How much charge puts PO²²⁺'s 1sσ level at −200?

An electron in ℝ³ has H = −½Δ − λ(15/r_A + 8/r_B) in atomic units, with A and B fixed 0.25 apart. 1sσ is the lowest level with axial angular momentum 0. We enclose the coupling λ at which its energy is −200.

Bounds are rounded outwards (lower ones down, upper ones up), and the denominator ⟨P·WP⟩ is rounded down. Gaps come from the printed bounds.

Put ξ = (r_A+r_B)/0.25, η = (r_B−r_A)/0.25 and ψ = e^(−2.5ξ)P(ξ,η). Times 2r_Ar_B, the equation becomes LP = λWP, with W = 5.75ξ + 1.75η ≥ 4 and
LP = −(ξ²−1)(P_ξξ − 5P_ξ) − 2ξ(P_ξ − 2.5P) − (1−η²)(P_ηη − 6.25P) + 2ηP_η.
L is symmetric for the weight e^(−5ξ), under which ξ and η are independent, with ⟨ξ⟩ = 6/5, ⟨ξ²⟩ = 37/25, ⟨ξ³⟩ = 236/125, ⟨ξ⁴⟩ = 1569/625, ⟨η²⟩ = 1/3, ⟨η⁴⟩ = 1/5, ⟨η⁶⟩ = 1/7, ⟨η⁸⟩ = 1/9, ⟨η¹⁰⟩ = 1/11 and ⟨η¹²⟩ = 1/13.

λ is the lowest eigenvalue of this problem, and Temple's bound needs a floor ρ under the second. The values of 1/λ are the eigenvalues of the attraction relative to −½Δ + 200. For one charge Z they are (1/20)Z times 1 (once), 1/2, 1/3, …, from hydrogen's levels at m = 0. By Weyl's inequality, the sum's second is at most A's second plus B's first. So 1/λ₂ ≤ (3/4)(1/2) + (2/5)(1), and ρ = 40/31 will do. Adding the two top ones already gives λ ≥ 20/23.

L acts as
L(1) = 6.25 + 5ξ − 6.25η²,
L(η) = 8.25η + 5ξη − 6.25η³,
L(η²) = −2 + 12.25η² + 5ξη² − 6.25η⁴,
L(η³) = −6η + 18.25η³ + 5ξη³ − 6.25η⁵,
L(ξη⁴) = −12ξη² − 5η⁴ + 24.25ξη⁴ + 10ξ²η⁴ − 6.25ξη⁶,
so P = 3 + 5η + 6η² + 5η³ + 2ξη⁴ has LP = 6.75 + 15ξ + 11.25η + 25ξη + 54.75η² + 6ξη² + 60η³ + 25ξη³ − 47.5η⁴ + 48.5ξη⁴ − 31.25η⁵ + 20ξ²η⁴ − 12.5ξη⁶ and WP = 17.25ξ + 5.25η + 28.75ξη + 8.75η² + 34.5ξη² + 10.5η³ + 28.75ξη³ + 8.75η⁴ + 11.5ξ²η⁴ + 3.5ξη⁵.
Then ⟨P·LP⟩/⟨P·WP⟩ ≈ 568.678/474.815, the mean, is between 1.1976 and 1.1977, so λ ≤ 1.1977. The residual f = LP − 1.2WP is
6.75 − 5.7ξ + 4.95η − 9.5ξη + 44.25η² − 35.4ξη² + 47.4η³ − 9.5ξη³ − 58η⁴ + 48.5ξη⁴ − 31.25η⁵ + 6.2ξ²η⁴ − 4.2ξη⁵ − 12.5ξη⁶.
Averaged over η, f² is about 258.59 − 442.76ξ + 214.52ξ² − 24.113ξ³ + 4.2711ξ⁴, and its exact coefficients give ⟨f²⟩ ≤ 9.98. The variance is at most ⟨f²/W⟩/⟨P·WP⟩, and W ≥ 4 puts that under 9.98/(4×474.815) ≤ 0.00526. Temple's bound, mean − variance/(ρ − mean), is λ ≥ 1.1976 − 0.00526/(40/31 − 1.1977) ≥ 1.140.

Goerisch's device recovers what W ≥ 4 wastes: for any polynomial w, ⟨f²/W⟩ ≤ 2⟨fw⟩ − ⟨Ww²⟩ + ⟨(f−Ww)²⟩/4. From 2.50 at w = 0, the best w of degrees (0,1) in ξ and η gives 2.40 (λ ≥ 1.1430), (1,2) gives 1.73 (λ ≥ 1.1582), (1,4) gives 1.44 (λ ≥ 1.1648), (2,6) gives 1.21 (λ ≥ 1.1700) and (4,8) gives 1.21 (λ ≥ 1.1700).

At w = 0, dropping any term but the 3 from 3 + 5η + 6η² + 5η³ + 2ξη⁴ leaves only λ ≤ 1.27 without 5η, only λ ≤ 1.26 without 6η², [0.29, 1.23] without 5η³ and [0.96, 1.21] without 2ξη⁴.

Lehmann's method maximizes Temple's bound over all P of given degrees in ξ and η, still with ρ = 40/31. The small w has the same degrees as P, and the large w, which the gap refers to, one more in ξ and two more in η. Each row raises whichever degree turns out to help more.
degrees | λ ≥ (small w) | λ ≥ (large w) | λ ≤ | gap/λ | time
(0,0) | none | none | 1.474 | – | 2 ms
(0,1) | none | none | 1.305 | – | 2 ms
(0,2) | 0.458 | 0.768 | 1.218 | 38% | 4 ms
(0,3) | 1.037 | 1.106 | 1.201 | 7.9% | 6 ms
(0,4) | 1.140 | 1.169 | 1.198 | 2.4% | 8 ms
(1,4) | 1.1839 | 1.1886 | 1.1965 | 0.66% | 30 ms
(1,5) | 1.19486 | 1.19547 | 1.19626 | 0.066% | 40 ms
(1,6) | 1.19571 | 1.19600 | 1.19625 | 0.021% | 50 ms
(2,6) | 1.196181 | 1.196206 | 1.196240 | 0.0028% | 0.1 s

By scaling, charges 15 and 8 at the distance 0.25λ have the energy (−200)/λ². By the virial theorem, distance times energy falls as they part, so PO²²⁺ at 0.25 has 1sσ above (−200)/1.196206 ≥ −167.2.